Rabi model: bounds on ⟨a†a⟩

A doublet (σz = ±1, σ₊ = σ₋† = |↑⟩⟨↓|) couples to an untruncated oscillator a. In units of a's quantum,
H = a†a + σz + 1.5(a + a†)(σ₊ + σ₋).
Enclose ⟨a†a⟩ in the lowest of the states that H connects to |0,↓⟩ (no quanta).

Bounds are rounded outwards (lower ones down, upper ones up), and pivots are rounded down. Widths come from the printed numbers.

aσ₊ annihilates |0,↓⟩, and a†σ₊ and a†σ₋ alternately generate |0,↓⟩, |1,↑⟩, |2,↓⟩, |3,↑⟩, |4,↓⟩, …. In this chain d(n) = ⟨n|H|n⟩ and β(n) = ⟨n−1|H|n⟩², counting sites from 0.
|2j,↓⟩: d(2j) = 2j − 1, β(2j) = 2.25(2j).
|2j+1,↑⟩: d(2j+1) = (2j+1) + 1 = 2j + 2, β(2j+1) = 2.25(2j+1).
Thus d = −1, 2, 1, 4, 3, 6, 5, 8, … and β = 0, 2.25, 4.5, 6.75, 9, 11.25, 13.5, 15.75, ….

The lowest state is a trial state for H + εa†a, whose lowest level therefore obeys E(ε) ≤ E(0) + ε⟨a†a⟩. So E(0) is needed from above, and E(±ε) from below. The state ψ = (165, −153, 200, −136, 117, −67, 45, −23, 13, −6, 3, −1) has Σψ² = 130077 and Σdψ² = −27225 + 46818 + 40000 + 73984 + 41067 + 26934 + 10125 + 4232 + 1183 + 360 + 81 + 12 = 217571, and the links subtract 2(Σ|ψ(n−1)ψ(n)|√β(n)) ≥ 528763, so ⟨H⟩ ≤ (217571 − 528763)/130077 ≤ −2.3923. Its own value of a†a, (23409 + 80000 + 55488 + 54756 + 22445 + 12150 + 3703 + 1352 + 324 + 90 + 11)/130077 ≈ 1.95, is no bound.

For ε = 0.05, d(2j) = 2.1j − 1 and d(2j+1) = 2.1j + 2.05. For any weight q > 0, a link can lower the energy by at most qψ(n)² + (β/q)ψ(n−1)², by a completed square. So H ≥ diag R, with R(n) = d(n) − q(n) − β(n+1)/q(n+1) and q(0) = 0. The weights q(2j) = 0.625(2j) and q(2j+1) = 0.625(2j+1) give
R(2j) = 2.1j − 1 − 0.625(2j) − 3.6 = 0.85j − 4.6,
R(2j+1) = 2.1j + 2.05 − 0.625(2j+1) − 3.6 = 0.85j − 2.175.
Beyond site 11, R(n) ≥ R(12) = 0.5 ≥ x = −2.3011, so there the pivots of H − x, eliminated inwards by p(n) = d(n) − x − β(n+1)/p(n+1), are at least q(n). From q(12) = 7.5, rounding down:
p(11): 14.8511 − 27/7.5 → 11.2511
p(10): 11.8011 − 24.75/11.2511 → 9.6013
p(9): 12.7511 − 22.5/9.6013 → 10.4076
p(8): 9.7011 − 20.25/10.4076 → 7.7554
p(7): 10.6511 − 18/7.7554 → 8.3301
p(6): 7.6011 − 15.75/8.3301 → 5.7103
p(5): 8.5511 − 13.5/5.7103 → 6.1869
p(4): 5.5011 − 11.25/6.1869 → 3.6827
p(3): 6.4511 − 9/3.6827 → 4.0072
p(2): 3.4011 − 6.75/4.0072 → 1.7166
p(1): 4.3511 − 4.5/1.7166 → 1.7296
p(0): 1.3011 − 2.25/1.7296 → 0.0002
All are positive, so E(0.05) ≥ −2.3011.

For ε = −0.05, d(2j) = 1.9j − 1 and d(2j+1) = 1.9j + 1.95. The same q gives R(2j) = 0.65j − 4.6 and R(2j+1) = 0.65j − 2.275. Beyond site 11, R(n) ≥ R(12) = −0.7 ≥ x = −2.4972, and from q(12) = 7.5:
p(11): 13.9472 − 27/7.5 → 10.3472
p(10): 10.9972 − 24.75/10.3472 → 8.6052
p(9): 12.0472 − 22.5/8.6052 → 9.4325
p(8): 9.0972 − 20.25/9.4325 → 6.9503
p(7): 10.1472 − 18/6.9503 → 7.5573
p(6): 7.1972 − 15.75/7.5573 → 5.1131
p(5): 8.2472 − 13.5/5.1131 → 5.6069
p(4): 5.2972 − 11.25/5.6069 → 3.2907
p(3): 6.3472 − 9/3.2907 → 3.6122
p(2): 3.3972 − 6.75/3.6122 → 1.5285
p(1): 4.4472 − 4.5/1.5285 → 1.5031
p(0): 1.4972 − 2.25/1.5031 → 0.0002
So E(−0.05) ≥ −2.4972.

Hence ⟨a†a⟩ ≥ (−2.3011 + 2.3923)/0.05 = 1.824 and ⟨a†a⟩ ≤ (−2.3923 + 2.4972)/0.05 = 2.098. With more digits in the energies, and ⟨a†a⟩ ≈ 1.96 as the scale:
last site kept | ε | lower | upper | width/⟨a†a⟩
5 | ±0.1 | 0.84 | 6.09 | 2.7
5 | ±0.01 | −8.5 | 12.8 | 11
5 | ±0.001 | −104 | 109 | 109
11 | ±0.1 | 1.71 | 2.25 | 0.28
11 | ±0.01 | 1.925 | 1.986 | 0.031
11 | ±0.001 | 1.913 | 1.997 | 0.043
17 | ±0.1 | 1.71 | 2.25 | 0.28
17 | ±0.01 | 1.928 | 1.982 | 0.028
17 | ±0.001 | 1.9524 | 1.9578 | 0.0028

The curvature −E″(0) ≈ 5.3 adds about 5.3|ε| to the width at small ε, while errors in the energies are divided by |ε|. From the row with last site 17 and ε = ±0.001, 1.9524 ≤ ⟨a†a⟩ ≤ 1.9578.